A lower bound worked in full for cyanocyclobutadiene (C₅H₃N), (4e, 4o)

The model geometry is planar Cs, with these bond lengths in Å: C1–C2 1.33; C1–C4 1.58; C2–C3 1.53; C3–C4 1.34; C4–C5 1.38; C5–N 1.15; C1–H1 1.07; C2–H2 1.07; C3–H3 1.07. Angles: C4–C5–N 180°, C4–C1–C2 89°, C5–C4–C1 133°, H1–C1–C2 138°, H2–C2–C1 136°, H3–C3–C2 134°. H is the Coulomb Hamiltonian of 4 electrons in the 4 natural orbitals of a ¹A′ CASSCF/cc-pVDZ solution, with 18 inner orbitals (16 a′, 2 a″) kept full.

Orbitals (Cs labels; main atomic weights):
1 (a′): σ(C3–C4); C3/C4 2p 74%, C4 2s 12%
2 (a″): π(C3–C4); C4 2p 50%, C3 2p 44%
3 (a″): π*(C3–C4); C3 2p 53%, C4 2p 42%
4 (a′): σ*(C3–C4); C3 2p 27%, C4 2p 24%, C4 2s 23%

With E_pq = Σ_σ a†_pσ a_qσ, and leaving out the constant energy of the nuclei and inner orbitals, H = Σ h_pq E_pq + ½ Σ (pq|rs)(E_pq E_rs − δ_qr E_ps). The integrals below, rounded to whole millihartrees (mEh), define this finite model, whose lower bounds say nothing about the continuum. Those not related to them by permutation symmetry are zero.
h₁₁ = −2456, h₂₂ = −1800, h₃₃ = −1580, h₄₄ = −1347, h₁₄ = −8
(11|11) = 723, (22|22) = 449, (33|33) = 498, (44|44) = 692, (11|22) = 504, (11|33) = 507, (11|44) = 681, (22|33) = 461, (22|44) = 507, (33|44) = 532
(12|12) = 54, (13|13) = 19, (14|14) = 153, (23|23) = 139, (24|24) = 33, (34|34) = 48
(11|14) = −2, (11|23) = −6, (12|13) = −2, (12|24) = 3, (12|34) = 46, (13|24) = 24, (13|34) = −3, (14|22) = 6, (14|23) = 113, (14|33) = −9, (14|44) = −5, (22|23) = 5, (23|33) = −13, (23|44) = −7

Enclose its lowest singlet energy E by a trial state and a certificate short enough to check.

Energy bounds are rounded outwards (lower ones down, upper ones up), and floors on eigenvalues and the certificate's constant are rounded down. Gaps come from the printed energies.

The determinant Φ with occupations |2200⟩ has E₀ = 2h₁₁ + 2h₂₂ + (11|11) + (22|22) + 4(11|22) − 2(12|12) = −5432. These orthogonal functions have its spin:
E₃₂²Φ/2, with coupling to Φ (23|23) = 139, lies −2h₂₂ + 2h₃₃ − (22|22) + (33|33) − 4(11|22) + 4(11|33) + 2(12|12) − 2(13|13) = 571 above it
E₃₂E₄₁Φ, with squared norm 4 and coupling to Φ −2(13|24) + 4(14|23) = 404
E₄₁²Φ/2, with coupling to Φ (14|14) = 153
E₃₁²E₄₂²Φ/4, with coupling to Φ 0
On Φ and these, H − E₀ has the lower triangle [0; 139, 571; 404, 360, 6624; 153, 0, 360, 2241; 0, 153, 404, 139, 2800]. The coefficients 1, −0.2, −0.05, −0.06, 0.02 give E ≤ −5432 − 58.778/1.054 ≤ −5487.76. Full CI, which is numerically exact, gives E ≤ −5491.103, so the correlation energy E₀ − E is 59.103 mEh.

On 4 electrons, H is a sum over pairs of K = (h + h′)/3 + v, where h and h′ act on the pair's two electrons and v is their repulsion. A singlet has on average 3 singlet and 3 triplet pairs. Each costs at least K's lowest eigenvalue for its spin (the D condition). The normalized pair 11 has 2×(−2456)/3 + 723 = −914.3, and 12 has (−2456 − 1800)/3 + 504 ± 54. Here are K's blocks, as rounded lower triangles, each with a floor on its eigenvalues that was proved by exact elimination.
Singlet 11, 14, 22, 23, 33, 44: [−914.3; −6.6, −433.7; 54.0, 4.2, −751.0; −2.8, 70.0, 7.1, −526.7; 19.0, −4.2, 139.0, −18.4, −555.3; 153.0, −10.8, 33.0, 0, 48.0, −206.0] ≥ −958.1
Singlet 12, 13, 24, 34: [−860.7; −8.0, −819.3; 6.3, 159.0, −509.0; 137.0, −14.7, −7.0, −395.7] ≥ −901.2
Triplet 12, 13, 24, 34: [−968.7; −4.0, −857.3; −0.3, −67.0, −575.0; −89.0, 8.7, −7.0, −491.7] ≥ −984.9
Triplet 14, 23: [−739.7; 22.0, −804.7] ≥ −811.5
So E ≥ −3×958.1 − 3×984.9 = −5829.0, a gap of 572% of the correlation energy.

Holes give the Q condition. The full shell has the Fock elements F₁₁ = −2456 + 723 + 2×504 − 54 + 2×507 − 19 + 2×681 − 153 = 1425, F₂₂ = −1800 + 449 + 2×504 − 54 + 2×461 − 139 + 2×507 − 33 = 1367, F₃₃ = −1580 + 498 + 2×507 − 19 + 2×461 − 139 + 2×532 − 48 = 1712, F₄₄ = −1347 + 692 + 2×681 − 153 + 2×507 − 33 + 2×532 − 48 = 2551, F₁₄ = −21 and F₂₃ = −32, and the energy tr(h + F) = −128. Its 4 holes have −F for h and the same repulsion, and form 3 singlet and 3 triplet pairs.
Singlet 11, 14, 22, 23, 33, 44: [−227.0; 7.1, −491.3; 54.0, 4.2, −462.3; −2.8, 70.0, 22.2, −426.3; 19.0, −4.2, 139.0, −3.3, −643.3; 153.0, 2.8, 33.0, 0, 48.0, −1008.7] ≥ −1042.5
Singlet 12, 13, 24, 34: [−372.7; 2.7, −519.7; 16.0, 159.0, −766.0; 137.0, −5.0, 3.7, −841.0] ≥ −878.4
Triplet 12, 13, 24, 34: [−480.7; 6.7, −557.7; −10.0, −67.0, −832.0; −89.0, −1.0, 3.7, −937.0] ≥ −953.8
Triplet 14, 23: [−797.3; 22.0, −704.3] ≥ −802.3
So E ≥ −128 − 3×1042.5 − 3×953.8 = −6116.9, a gap of 1059%.

Subtracting squares first does better. Let γ_pq = ⟨E_pq⟩ and Γ_pq,rs = Σ_στ ⟨a†_pσ a†_qτ a_sτ a_rσ⟩ = Γ_qp,sr = Γ_rs,pq in a real state, so that ⟨H⟩ = Σ h_pq γ_pq + ½ Σ (pr|qs) Γ_pq,rs. ‖B‖² is ⟨B†B⟩ summed over any spin components, P†_pq = a†_p↑a†_q↓ + a†_q↑a†_p↓ (one term if p = q), T†_pq creates a normalized triplet pair, and σ_pq = a†_p σ a_q with Pauli's matrices.
s₁ = ‖T†₁₄‖² = 3 − 1.5γ₁₁ − 1.5γ₄₄ + 0.5Γ₁₄,₁₄ − 0.5Γ₁₄,₄₁
s₂ = ‖E₁₄ + 0.39E₂₃ + 0.17E₃₂ + 0.1E₄₁‖² = 0.01γ₁₁ + 0.0289γ₂₂ + 0.1521γ₃₃ + γ₄₄ + 1.01Γ₁₄,₄₁ + 0.181Γ₂₃,₃₂ + 0.2Γ₁₁,₄₄ + 0.418Γ₁₂,₄₃ + 0.814Γ₁₃,₄₂ + 0.1326Γ₂₂,₃₃
s₃ = ‖P†₁₁ + 0.25P†₂₂ + 0.08P†₄₄ + 0.07P†₃₃‖² = 1.0738 − γ₁₁ − 0.0625γ₂₂ − 0.0049γ₃₃ − 0.0064γ₄₄ + 0.5Γ₁₁,₁₁ + 0.03125Γ₂₂,₂₂ + 0.00245Γ₃₃,₃₃ + 0.0032Γ₄₄,₄₄ + 0.25Γ₁₁,₂₂ + 0.07Γ₁₁,₃₃ + 0.08Γ₁₁,₄₄ + 0.0175Γ₂₂,₃₃ + 0.02Γ₂₂,₄₄ + 0.0056Γ₃₃,₄₄
s₄ = ‖E₁₂ + 0.55E₄₃ + 0.04E₂₄‖² = γ₂₂ + 0.3025γ₃₃ + 0.0016γ₄₄ + Γ₁₂,₂₁ + 0.0016Γ₂₄,₄₂ + 0.3025Γ₃₄,₄₃ + 1.1Γ₁₃,₂₄ + 0.08Γ₁₄,₂₂ + 0.044Γ₂₃,₄₄
s₅ = ‖E₂₃ − 0.43E₁₄ + 0.18E₃₂ + 0.05E₄₁‖² = 0.0025γ₁₁ + 0.0324γ₂₂ + γ₃₃ + 0.1849γ₄₄ + 0.1874Γ₁₄,₄₁ + 1.0324Γ₂₃,₃₂ − 0.043Γ₁₁,₄₄ − 0.0548Γ₁₂,₄₃ − 0.842Γ₁₃,₄₂ + 0.36Γ₂₂,₃₃
s₆ = ‖P†₂₂ + 0.56P†₂₃ + 0.18P†₃₃‖² = 1.6596 − 1.3136γ₂₂ − 0.346γ₃₃ − 1.3216γ₂₃ + 0.5Γ₂₂,₂₂ + 0.3136Γ₂₃,₂₃ + 0.3136Γ₂₃,₃₂ + 0.0162Γ₃₃,₃₃ + 1.12Γ₂₂,₂₃ + 0.18Γ₂₂,₃₃ + 0.2016Γ₂₃,₃₃
s₇ = ‖E₂₄ + 0.83E₁₃ + 0.05E₄₂‖² = 0.0025γ₂₂ + 0.6889γ₃₃ + γ₄₄ + 0.6889Γ₁₃,₃₁ + 1.0025Γ₂₄,₄₂ + 0.083Γ₁₂,₃₄ + 1.66Γ₁₄,₃₂ + 0.1Γ₂₂,₄₄
s₈ = ‖σ₁₄ + 0.3σ₂₃ − 0.11σ₃₂ − 0.09σ₄₁‖² = 0.0243γ₁₁ + 0.0363γ₂₂ + 0.27γ₃₃ + 3γ₄₄ − 2.0162Γ₁₄,₁₄ − 1.0081Γ₁₄,₄₁ − 0.2042Γ₂₃,₂₃ − 0.1021Γ₂₃,₃₂ + 0.54Γ₁₁,₄₄ + 0.548Γ₁₂,₃₄ + 0.274Γ₁₂,₄₃ − 1.2396Γ₁₃,₂₄ − 0.6198Γ₁₃,₄₂ + 0.198Γ₂₂,₃₃
s₉ = ‖P†₁₁ − 0.72P†₁₄ − 0.21P†₂₃‖² = 2.125 − 1.5184γ₁₁ − 0.0441γ₂₂ − 0.0441γ₃₃ − 0.5184γ₄₄ + 1.44γ₁₄ + 0.5Γ₁₁,₁₁ + 0.5184Γ₁₄,₁₄ + 0.5184Γ₁₄,₄₁ + 0.0441Γ₂₃,₂₃ + 0.0441Γ₂₃,₃₂ − 1.44Γ₁₁,₁₄ − 0.42Γ₁₁,₂₃ + 0.3024Γ₁₄,₂₃ + 0.3024Γ₁₄,₃₂
s₁₀ = ‖E₁₃ − 0.83E₂₄‖² = γ₃₃ + 0.6889γ₄₄ + Γ₁₃,₃₁ + 0.6889Γ₂₄,₄₂ − 1.66Γ₁₄,₃₂

In ⟨H⟩ − 147.5s₁ − 471s₂ − 209s₃ − 97.8s₄ − 99s₅ − 19s₆ − 90.1s₇ − 34s₈ − 8s₉ − 9.7s₁₀, these coefficients change:
constant: −3×147.5 − 1.0738×209 − 1.6596×19 − 2.125×8 ≥ −715.46
γ₁₁: −2456 + 1.5×147.5 − 0.01×471 + 209 − 0.0025×99 − 0.0243×34 + 1.5184×8 ≈ −2019.39
γ₂₂: −1800 − 0.0289×471 + 0.0625×209 − 97.8 − 0.0324×99 + 1.3136×19 − 0.0025×90.1 − 0.0363×34 + 0.0441×8 ≈ −1877.71
γ₃₃: −1580 − 0.1521×471 + 0.0049×209 − 0.3025×97.8 − 99 + 0.346×19 − 0.6889×90.1 − 0.27×34 + 0.0441×8 − 9.7 ≈ −1853.22
γ₄₄: −1347 + 1.5×147.5 − 471 + 0.0064×209 − 0.0016×97.8 − 0.1849×99 − 90.1 − 3×34 + 0.5184×8 − 0.6889×9.7 ≈ −1808.51
γ₁₄: −16 − 1.44×8 = −27.52
γ₂₃: 1.3216×19 ≈ 25.11
Γ₁₁,₁₁: 361.5 − 0.5×209 − 0.5×8 = 253
Γ₁₂,₂₁: 54 − 97.8 = −43.8
Γ₁₃,₃₁: 19 − 0.6889×90.1 − 9.7 ≈ −52.77
Γ₁₄,₁₄: 681 − 0.5×147.5 + 2.0162×34 − 0.5184×8 ≈ 671.65
Γ₁₄,₄₁: 153 + 0.5×147.5 − 1.01×471 − 0.1874×99 + 1.0081×34 − 0.5184×8 ≈ −237.38
Γ₂₂,₂₂: 224.5 − 0.03125×209 − 0.5×19 ≈ 208.47
Γ₂₃,₂₃: 461 − 0.3136×19 + 0.2042×34 − 0.0441×8 ≈ 461.63
Γ₂₃,₃₂: 139 − 0.181×471 − 1.0324×99 − 0.3136×19 + 0.1021×34 − 0.0441×8 ≈ −51.3
Γ₂₄,₄₂: 33 − 0.0016×97.8 − 1.0025×90.1 − 0.6889×9.7 ≈ −64.16
Γ₃₃,₃₃: 249 − 0.00245×209 − 0.0162×19 ≈ 248.18
Γ₃₄,₄₃: 48 − 0.3025×97.8 ≈ 18.42
Γ₄₄,₄₄: 346 − 0.0032×209 ≈ 345.33
Γ₁₁,₁₄: −4 + 1.44×8 = 7.52
Γ₁₁,₂₂: 54 − 0.25×209 = 1.75
Γ₁₁,₂₃: −4 + 0.42×8 = −0.64
Γ₁₁,₃₃: 19 − 0.07×209 = 4.37
Γ₁₁,₄₄: 153 − 0.2×471 − 0.08×209 + 0.043×99 − 0.54×34 ≈ 27.98
Γ₁₂,₃₄: 48 − 0.083×90.1 − 0.548×34 ≈ 21.89
Γ₁₂,₄₃: 226 − 0.418×471 + 0.0548×99 − 0.274×34 ≈ 25.23
Γ₁₃,₂₄: 92 − 1.1×97.8 + 1.2396×34 ≈ 26.57
Γ₁₃,₄₂: 226 − 0.814×471 + 0.842×99 + 0.6198×34 ≈ −52.96
Γ₁₄,₂₂: 6 − 0.08×97.8 ≈ −1.82
Γ₁₄,₂₃: 92 − 0.3024×8 ≈ 89.58
Γ₁₄,₃₂: 48 − 1.66×90.1 − 0.3024×8 + 1.66×9.7 ≈ −87.88
Γ₂₂,₂₃: 10 − 1.12×19 = −11.28
Γ₂₂,₃₃: 139 − 0.1326×471 − 0.0175×209 − 0.36×99 − 0.18×19 − 0.198×34 ≈ 27.1
Γ₂₂,₄₄: 33 − 0.02×209 − 0.1×90.1 = 19.81
Γ₂₃,₃₃: −26 − 0.2016×19 ≈ −29.83
Γ₂₃,₄₄: −0.044×97.8 ≈ −4.3
Γ₃₃,₄₄: 48 − 0.0056×209 ≈ 46.83
Sharing each, unrounded, among its equal moments gives new integrals, and a new K.
Singlet 11, 14, 22, 23, 33, 44: [−840.26; −1.17, −841.70; 1.75, −1.29, −834.87; −0.45, 0.85, −2.06, −833.31; 4.37, −4.24, 27.10, −15.17, −739.12; 27.98, −13.56, 19.81, −3.04, 46.83, −515.01] ≥ −842.66
Singlet 12, 13, 24, 34: [−838.83; −3.81, −836.64; 4.41, −13.20, −785.90; 23.56, −16.59, −2.81, −670.16] ≥ −842.60
Triplet 12, 13, 24, 34: [−751.23; 0.19, −731.10; 1.59, 39.76, −657.57; −1.67, 10.59, −2.81, −706.99] ≥ −751.34
Triplet 14, 23: [−366.93; 88.73, −730.71] ≥ −751.21
So E ≥ −715.46 − 3×842.66 − 3×751.34 = −5497.46, a gap of 11%, and with the short trial state −5497.46 ≤ E ≤ −5487.76.

What each square buys, with the weights optimized afresh each time:
square | E ≥ with those up to it | E ≥ with all but it
s₁ | −5725 | −5602.3
s₂ | −5642.0 | −5630.3
s₃ | −5608.8 | −5593.3
s₄ | −5526.6 | −5592.3
s₅ | −5516.3 | −5522.5
s₆ | −5509.6 | −5508.3
s₇ | −5506.1 | −5504.0
s₈ | −5500.1 | −5504.0
s₉ | −5498.3 | −5499.7
s₁₀ | −5497.1 | −5498.3

A semidefinite program over all squares of aa, a†a† and a†a (DQG) certifies −5492.638 (a gap of 2.6%, in 0.03 s). Adding T1 and T2′, the sums of two squares of cubic operators whose three-electron terms cancel, gives −5491.112 (a gap of 0.015%, in 0.1 s).